Two-electron density-matrix bounds for quintet FCoO, (12e, 9o)

The model geometry, chosen for the quintet, is linear, with these bond lengths in Å: Co–O 1.62; Co–F 1.75. H is the Coulomb Hamiltonian of 12 electrons in the 9 natural orbitals of a ⁵A₂ CASSCF/cc-pVDZ solution, with 16 inner orbitals (10 a₁, 3 b₁, 3 b₂) kept full. This finite model is defined by its integrals in double precision, and its lower bounds say nothing about the continuum.

Orbitals (C2v labels; main atomic weights; outer means beyond the valence shells):
1 (a₂): Co 3dδ
2 (a₁): σ(Co–O); O 2p 81%, Co 3d 17%
3 (b₁), 4 (b₂): π(Co–O); O 2p 57%, Co 3d 42%
5 (b₁), 6 (b₂): π*(Co–O); Co 3d 56%, O 2p 42%
7 (a₁): σ*(Co–O); Co 3d 72%, O 2p 14%
8 (a₁): Co 3dδ
9 (a₁): partly outer σ

The determinant Φ with occupations |222211110⟩ and unpaired spins up lies at −1555.6334 hartree. E is H's lowest quintet eigenvalue, in millihartree (mEh) from there, and −E will be called the correlation energy. How closely does each positivity condition bound E, and what does it forbid?

Energy bounds are rounded outwards (lower ones down, upper ones up). The gaps and percentages that follow come from the printed numbers, and are rounded down where marked ≥.

⟨H⟩ is linear in the one- and two-electron density matrices (the moments), so its minimum under conditions that every state obeys is a lower bound, here certified in interval arithmetic. The minimizing moments are called the optimum. With annihilators a, occupations n = a†a and their total N, ⟨B†B⟩ ≥ 0 for any linear combination B of monomials aa (D), a†a† (Q) or a†a (G). For aaa (T1) or a†aa (T2), the three-electron terms cancel in ⟨B†B + BB†⟩ ≥ 0. T2′ is ⟨B†B + CC†⟩ ≥ 0, where C is of type a†aa and B adds single annihilators to it. The moments are averaged over the quintet (Ψ's below, too), and obey the sum rules ⟨S²⟩ = 6 and ⟨X(N − 12)⟩ = 0 for X = 1 or a†a. So the 12 electrons form 18 singlet and 48 triplet pairs, and the 6 holes 3 and 12. The 498 distinct moments fill blocks of these sizes.
operators | A₁ | A₂ | B₁ | B₂
D, Q, spin 0 | 17 | 8 | 10 | 10
D, Q, spin 1 | 8 | 8 | 10 | 10
G, spin 0 | 25 | 16 | 20 | 20
G, spin 1 | 25 | 16 | 20 | 20
T1, spin 1/2 | 64 | 56 | 60 | 60
T1, spin 3/2 | 16 | 24 | 22 | 22
T2, spin 1/2 | 196 | 169 | 182 | 182
T2, spin 3/2 | 80 | 80 | 82 | 82

H couples Φ by V = 204 mEh to a function with occupations |221122110⟩ that lies Δ = 400 above it, so those two alone reach about Δ/2 − √(V² + Δ²/4) = −86. Full CI (260 ⁵A₂ functions) gives a state Ψ with the leading weights |222211110⟩ 0.820, |221122110⟩ 0.084, |211221210⟩ 0.017, |212112210⟩ 0.017, |211122210⟩ 0.011, |122121120⟩ 0.0062 and occupations 1.977, 1.925, 1.866, 1.866, 1.134, 1.134, 1.060, 1.013, 0.026. Another quintet lies only about 4.5 mEh higher, so an optimum may resemble a mixture of states more than Ψ. Ψ proves E ≤ −147.58 and is numerically exact, so a lower bound's gap to that is its own slack. Among cheaper upper bounds, CISD (70 functions) gives −132.1, CISDT (198 functions) gives −144.9 and CISDTQ (255 functions) gives −147.58, with excitations counted by orbital occupations.

In the ladder, Pauli caps each spin orbital at one electron. An eigenvalue is the least value of a condition's mean square over B with coefficients of norm 1, and the last column has those below −10⁻⁵ of the next two conditions, at each optimum.
conditions | E ≥ | gap | gap over −E | seconds | eigenvalues
D | −14700 | 14552.42 | 9861% | 0.2 | Q −4.9, G −30
D+Pauli | −13858 | 13710.42 | 9290% | 0.2 | Q −1.0, G −9.3
DQ | −1787 | 1639.42 | 1111% | 0.2 | G −1.7, T1 −0.47
DG | −304.2 | 156.62 | 106% | 0.4 | Q −0.40, T1 −0.39
DQG | −179.7 | 32.12 | 22% | 0.5 | T1 −0.012, T2 −0.043
DQG+T1 | −175.3 | 27.72 | 19% | 1 | T2 −0.040, T2′ −0.041
DQG+T2 | −156.73 | 9.15 | 6.2% | 6.6 | T1 −0.0018, T2′ −0.0090
DQG+T1+T2 | −156.64 | 9.06 | 6.1% | 7.3 | T2′ −0.0091
DQG+T1+T2′ | −152.42 | 4.84 | 3.3% | 7.2 | –

D alone lets orbital 8 [Co 3dδ] hold 5.94 electrons, and Pauli closes 5.8% of the D gap.

The D+Pauli optimum violates Q, for example on orbital 8 [Co 3dδ]. For B = a†₈↑a†₈↓, B†B = (1−n₈↑)(1−n₈↓) = 1 − n₈↑ − n₈↓ + n₈↑n₈↓ has the rounded mean 0.000 in Ψ, but −1.000 in that optimum. In all, Q closes 88% of the D+Pauli gap. Imposing this inequality alone gives E ≥ −13814, or 0.4% of the gain from Q.

The DQ optimum violates G, for example on orbitals 5, 6 [π*(Co–O)]. Take B₁ = a†₅↑a₆↑ and B₂ = a†₅↓a₆↓.
rounded mean of | Ψ | DQ
B₁†B₁ = (1−n₅↑)n₆↑ = n₆↑ − n₅↑n₆↑ | 0.156 | −0.070
B₂†B₂ = (1−n₅↓)n₆↓ = n₆↓ − n₅↓n₆↓ | 0.156 | −0.070
B₁†B₂ = a†₆↑a₅↑a†₅↓a₆↓ = −a†₅↓a†₆↑a₆↓a₅↑ | −0.138 | −0.242
The last column's −0.070 for B₁ is already impossible, and the cross term makes it worse. For B = B₁ + B₂, ⟨B†B⟩ = −0.070 − 0.070 − 2×0.242 = −0.624, against 0.036 in Ψ. In all, G closes 98% of the DQ gap. Imposing this 2×2 block alone gains next to nothing. All of G on these 2 orbitals gains next to nothing.

The DG optimum violates Q, for example on orbitals 3 [π(Co–O)] and 5 [π*(Co–O)]. Take B₁ = a†₅↑a†₅↓ and B₂ = a†₃↑a†₃↓.
rounded mean of | Ψ | DG
B₁†B₁ = (1−n₅↑)(1−n₅↓) = 1 − n₅↑ − n₅↓ + n₅↑n₅↓ | 0.000 | 0.081
B₂†B₂ = (1−n₃↑)(1−n₃↓) = 1 − n₃↑ − n₃↓ + n₃↑n₃↓ | 0.000 | 0.049
B₁†B₂ = a₅↓a₅↑a†₃↑a†₃↓ = a†₃↑a†₃↓a₅↓a₅↑ | 0.000 | −0.220
In the last column the cross term's size exceeds the Cauchy–Schwarz limit √(0.081×0.049) = 0.063. For B = B₁ + B₂, ⟨B†B⟩ = 0.081 + 0.049 − 2×0.220 = −0.310, against 0.000 in Ψ. In all, Q closes 79% of the DG gap. Imposing this 2×2 block alone gives E ≥ −298.7, or 4.4% of the gain from Q. All of Q on these 2 orbitals gives E ≥ −289.9, or 11% of that gain.

The DQG optimum violates T1, for example on orbitals 2 [σ(Co–O)], 7 [σ*(Co–O)] and 9 [partly outer σ]. For B = a₉↑a₇↑a₂↑ (braces are anticommutators), {B†, B} = n₂↑n₇↑n₉↑ + (1−n₂↑)(1−n₇↑)(1−n₉↑) = 1 − n₂↑ − n₇↑ − n₉↑ + n₂↑n₇↑ + n₂↑n₉↑ + n₇↑n₉↑ has the mean 0.001 in Ψ, but −0.007 in that optimum. In all, T1 closes 14% of the DQG gap. Imposing this inequality alone gives E ≥ −179.1, or 14% of the gain from T1. All of T1 on these 3 orbitals gives E ≥ −177.6, or 48% of that gain.

The DQG optimum violates T2, for example on orbitals 2 [σ(Co–O)], 7 [σ*(Co–O)] and 9 [partly outer σ]. Take B₁ = a†₂↓a₉↑a₇↑ and B₂ = a†₉↓a₉↑a₂↑.
rounded mean of | Ψ | DQG
{B₁†, B₁} = (1−n₂↓)n₇↑n₉↑ + n₂↓(1−n₇↑)(1−n₉↑) = n₂↓ − n₂↓n₇↑ − n₂↓n₉↑ + n₇↑n₉↑ | 0.464 | 0.439
{B₂†, B₂} = n₂↑n₉↑(1−n₉↓) + (1−n₂↑)(1−n₉↑)n₉↓ | 0.004 | −0.001
{B₁†, B₂} = −[n₉↑ + (1−n₉↑)]a†₇↑a†₉↓a₂↓a₂↑ = −a†₇↑a†₉↓a₂↓a₂↑ | −0.022 | −0.043
The last column's −0.001 for B₂ is already impossible, and the cross term makes it worse. For B = B₁ + 7B₂, ⟨B†B + BB†⟩ = 0.439 − 49×0.001 − 14×0.043 = −0.212, against 0.352 in Ψ. In all, T2 closes 72% of the DQG gap. Imposing this 2×2 block alone gives E ≥ −179.1, or 2.6% of the gain from T2. All of T2 on these 3 orbitals gives E ≥ −177.7, or 8.7% of that gain.

T2 closes 67% of the DQG+T1 gap. Its eigenvalue −0.040 at that optimum belongs to B = 0.31 a†₅↑a₈↑a₁↑ + 0.30 n₈↑a₆↑ + 0.30 n₁↑a₆↑ − 0.20 n₅↑a₆↑ − 0.20 n₇↑a₆↑ + …

T2′ closes 47% of the DQG+T1+T2 gap. Its eigenvalue −0.0091 at that optimum belongs to B = 0.81 a₉↑ − 0.19 a₇↑ − 0.13 a†₂↓a₇↓a₇↑ + 0.13 n₁↑a₇↑ + 0.12 a†₈↓a₈↑a₇↓ + …

The optima's moments, here and above, are uncertified. In this selection, n with no arrow counts both spins, and S is an orbital's spin.
rounded mean of | Ψ | DQG+T1+T2′ | DQG+T1 | DQG | DQ
n₁ | 1.977 | 1.820 | 1.604 | 1.620 | 1.991
n₂ | 1.925 | 1.918 | 1.906 | 1.907 | 1.498
n₃, n₄ | 1.866 | 1.856 | 1.843 | 1.839 | 1.271
n₅, n₆ | 1.134 | 1.126 | 1.141 | 1.145 | 1.173
n₇ | 1.060 | 1.076 | 1.103 | 1.114 | 1.382
n₈ | 1.013 | 1.187 | 1.361 | 1.337 | 1.160
n₉ | 0.026 | 0.036 | 0.057 | 0.056 | 1.082
a†₉↑a†₉↓a₂↓a₂↑ | −0.057 | −0.064 | −0.081 | −0.096 | −0.125
a†₉↑a†₉↓a₃↓a₃↑ | −0.009 | −0.012 | −0.037 | −0.031 | −0.016
a†₉↑a†₉↓a₁↓a₁↑ | −0.009 | −0.015 | −0.025 | −0.027 | −0.012
S₇·S₈ | 0.231 | 0.188 | 0.147 | 0.152 | 0.022
S₅·S₈ | 0.215 | 0.178 | 0.138 | 0.144 | 0.035

So −152.42 ≤ E ≤ −147.58. CISD provably holds at least 132.1/179.7 ≥ 73.5% of the correlation energy by DQG, and 132.1/152.42 ≥ 86.6% by DQG+T1+T2′.